Pairing of 20 active neutrons in orbits of a spherical Nilsson potential: quasi-spin bounds

Above a frozen core, the model keeps seven levels (0d3/2, 0f7/2, 1p3/2, 0f5/2, 1p1/2, 0g9/2, 1d5/2) at ε = 0, 4.8, 7.4, 8.1, 8.8, 11.8, 15.1 MeV, with room for 2, 4, 2, 3, 1, 5, 3 time-reversed pairs. Of the 20 neutrons, one in 1p3/2 and one in 0f5/2 stay unpaired (seniority 2), and their fixed energy 15.5 is left out. With p_j pairs in level j, and S₊ = Σ S_j₊ creating a pair in any state,
H = 9.6 p₂ + 14.8 p₃ + 16.2 p₄ + 17.6 p₅ + 23.6 p₆ + 30.2 p₇ − G S₊S₋, G = 4 MeV.
Bound the lowest energy E in this sector.

Bounds are rounded outwards (lower ones down, upper ones up), and the terms that go into them to the safe side. Gaps come from the printed numbers, unless stated otherwise.

Blocking leaves Ω = 2, 4, 1, 2, 1, 5, 3 places for 9 pairs. The levels are quasi-spins 1, 2, 1/2, 1, 1/2, 5/2, 3/2, with S_j₊S_j₋ = p_j(Ω_j − p_j + 1). The Fermi sea p = (2, 4, 1, 2, 0, 0, 0) gives E ≤ 85.6 − 4·(2·1 + 4·1 + 1·1 + 2·1) = 49.6. The total quasi-spin is ≤ 9, so its Casimir gives S₊S₋ ≤ 9·10 = 90 and E ≥ 85.6 − 4·90 = −274.4. The state φ that attains 90 fills each level to 1/2, and has energy (1/2)·311.8 − 360 ≤ −204.1.

Cauchy–Schwarz. Here the hole ordering S₊S₋ = S₋S₊ does better. With weights w = 0.12, 0.18, 0.09, 0.12, 0.09, 0.23, 0.17 of sum 1, S₋S₊ ≤ Σ S_j₋S_j₊/w_j, so H ≥ Σ f_j(p_j) with convex f_j:
f₁ = −(4/0.12)(p + 1)(2 − p), increments 0, 66.7
f₂ = 9.6 p − (4/0.18)(p + 1)(4 − p), increments −34.8, 9.6, 54.0, 98.5
f₃ = 14.8 p − (4/0.09)(p + 1)(1 − p), increments 59.2
f₄ = 16.2 p − (4/0.12)(p + 1)(2 − p), increments 16.2, 82.9
f₅ = 17.6 p − (4/0.09)(p + 1)(1 − p), increments 62.0
f₆ = 23.6 p − (4/0.23)(p + 1)(5 − p), increments −28.6, 6.2, 41.0, 75.8, 110.6
f₇ = 30.2 p − (4/0.17)(p + 1)(3 − p), increments 6.7, 53.7, 100.8
The 9 smallest increments end at 53.7 (next: 54.0) and give p = (1, 2, 0, 1, 0, 3, 2), so E ≥ −66.67 − 114.14 − 44.45 − 50.47 − 44.45 − 68.34 − 10.19 ≥ −398.8.

Pair vibrations (RPA). Close the lowest five levels, with ten pairs and energy 103.2. Let b = S_j₋/√Ω_j above and S_j₊/√Ω_j below. Then b†b is at most the number of excitations and [b, b†] ≤ 1, so Bogoliubov's sum of squares for true bosons, if stable, still bounds H from below. Give the bosons the coupling 0.3, and bound the other 3.7 of G by the Casimir. The modes solve
2/z + 4/(z − 9.6) + 1/(z − 14.8) + 2/(z − 16.2) + 1/(z − 17.6) + 5/(23.6 − z) + 3/(30.2 − z) = 1/0.3.
At z = 19.6 the left side is at most 0.1021 + 0.4000 + 0.2084 + 0.5883 + 0.5000 + 1.2500 + 0.2831 < 1/0.3, so this chemical potential is stable, and the roots below that are ≤ 0.54, 10.79, 15.07, 16.94 and 19.6. Their shifts from the closed levels give the zero-point energy, and the missing pair counts at the chemical potential, so E ≥ 103.2 − 19.6 − (0.54 − 0) − (10.79 − 9.6) − (15.07 − 14.8) − (16.94 − 16.2) − (19.6 − 17.6) − 3.7·90 ≥ −254.2.

Two-level pieces. Write H as a sum of six pieces, each with one step of the spectrum and a share of G, so that E is at least the sum of their minima. With q pairs above level k, a piece is tridiagonal in q, for two quasi-spins that Perron–Frobenius makes maximal.
k | piece | quasi-spins | q | lowest ≥
1 | 9.6 q − 0.92 S₊S₋ | 1, 8 | 7 to 9 | −8.47
2 | 5.2 q − 0.8 S₊S₋ | 3, 6 | 3 to 9 | −42.78
3 | 1.4 q − 0.24 S₊S₋ | 7/2, 11/2 | 2 to 9 | −14.42
4 | 1.4 q − 0.24 S₊S₋ | 9/2, 9/2 | 0 to 9 | −15.85
5 | 6 q − 1 S₊S₋ | 5, 4 | 0 to 8 | −68.36
6 | 6.6 q − 0.8 S₊S₋ | 15/2, 3/2 | 0 to 3 | −64.05
Piece 1 has diagonal (0.96, 8.72, 20.16) and off-diagonal −0.92·(12, 12). Shifted by 8.47, its pivots are 9.43, 4.27, 0.054 > 0.
Piece 2 has diagonal (−13.2, −16, −15.6, −12, −5.2, 4.8, 18) and off-diagonal −0.8·(√216, 20, √504, √504, 20, √216). Shifted by 42.78, its pivots are 29.6, 22.1, 15.6, 10.1, 5.65, 2.29, 0.31 > 0.
Piece 6 has diagonal (−50.4, −47, −40.4, −30.6) and off-diagonal −0.8·(√189, 16, √189). Shifted by 64.05, its pivots are 13.7, 8.19, 3.64, 0.23 > 0.
Summing all six, E ≥ −213.93.

Barta. No off-diagonal element of H is positive, so E is at least the least local energy Hψ/ψ of any ψ > 0. With the amplitude Π x_j^p_j on each placement of the 9 pairs, Hψ/ψ = Σ 2ε_j p_j − G[9 + (Σ p_j/x_j)(Σ (Ω_j − p_j) x_j)]. For x = 1, 0.897, 0.837, 0.82, 0.802, 0.733, 0.678, the five lowest of the 584 fillings p and the highest are
(2, 1, 0, 0, 1, 5, 0): 145.2 − 4·(9 + 11.183·7.202) ≥ −212.96
(2, 2, 0, 0, 0, 5, 0): 137.2 − 4·(9 + 11.051·7.107) ≥ −212.96
(2, 4, 0, 0, 0, 3, 0): 109.2 − 4·(9 + 10.5521·6.779) ≥ −212.94
(2, 4, 1, 1, 1, 0, 0): 87 − 4·(9 + 10.1205·6.519) ≥ −212.91
(2, 4, 0, 0, 1, 2, 0): 103.2 − 4·(9 + 10.43471·6.71) ≥ −212.87
(0, 3, 1, 2, 0, 0, 3): 166.6 − 4·(9 + 11.4031·7.364) ≥ −205.29
So E ≥ −212.96.

The projected BCS state (S₁₊ + 0.88 S₂₊ + 0.82 S₃₊ + 0.8 S₄₊ + 0.78 S₅₊ + 0.72 S₆₊ + 0.66 S₇₊)⁹|blocked⟩/9! has a squared norm of about 777, the t⁹ coefficient of (1 + t)² (1 + 0.7744 t)⁴ (1 + 0.6724 t) (1 + 0.64 t)² (1 + 0.6084 t) (1 + 0.5184 t)⁵ (1 + 0.4356 t)³. It has ⟨p⟩ ≈ 1.25, 2.23, 0.521, 1.02, 0.495, 2.26, 1.22 and, from unrounded values, Σ 2ε_j⟨p_j⟩ ≤ 144.6692 and ⟨S₊S₋⟩ ≥ 88.60077, so E ≤ 144.6692 − 4·88.60077 ≤ −209.733. Barta's least and greatest local energies Hψ/ψ for a converged ψ > 0 (584 components, 40 ms) give −209.738 ≤ E ≤ −209.737, with ⟨p⟩ ≈ 1.25, 2.23, 0.519, 1.02, 0.498, 2.27, 1.22. That upper bound is a gain of 259.337 MeV on the sea, of which this projected state misses 0.0015%.

The column G = 4 gives the gap from each lower bound above to −209.737, as a share of that gain. The other two use their own gains, and retuned, unrounded bounds.
method | G = 1 | G = 4 | G = 16 | time
Casimir | 156% | 25% | 5.6% | <1 ms
Cauchy–Schwarz | 125% | 73% | 64% | 0.2 s
bosons | 91% | 17% | 4.0% | 0.2 s
two-level pieces | 30% | 1.6% | 0.088% | 0.2 s
Barta | 22% | 1.2% | 0.070% | 50 ms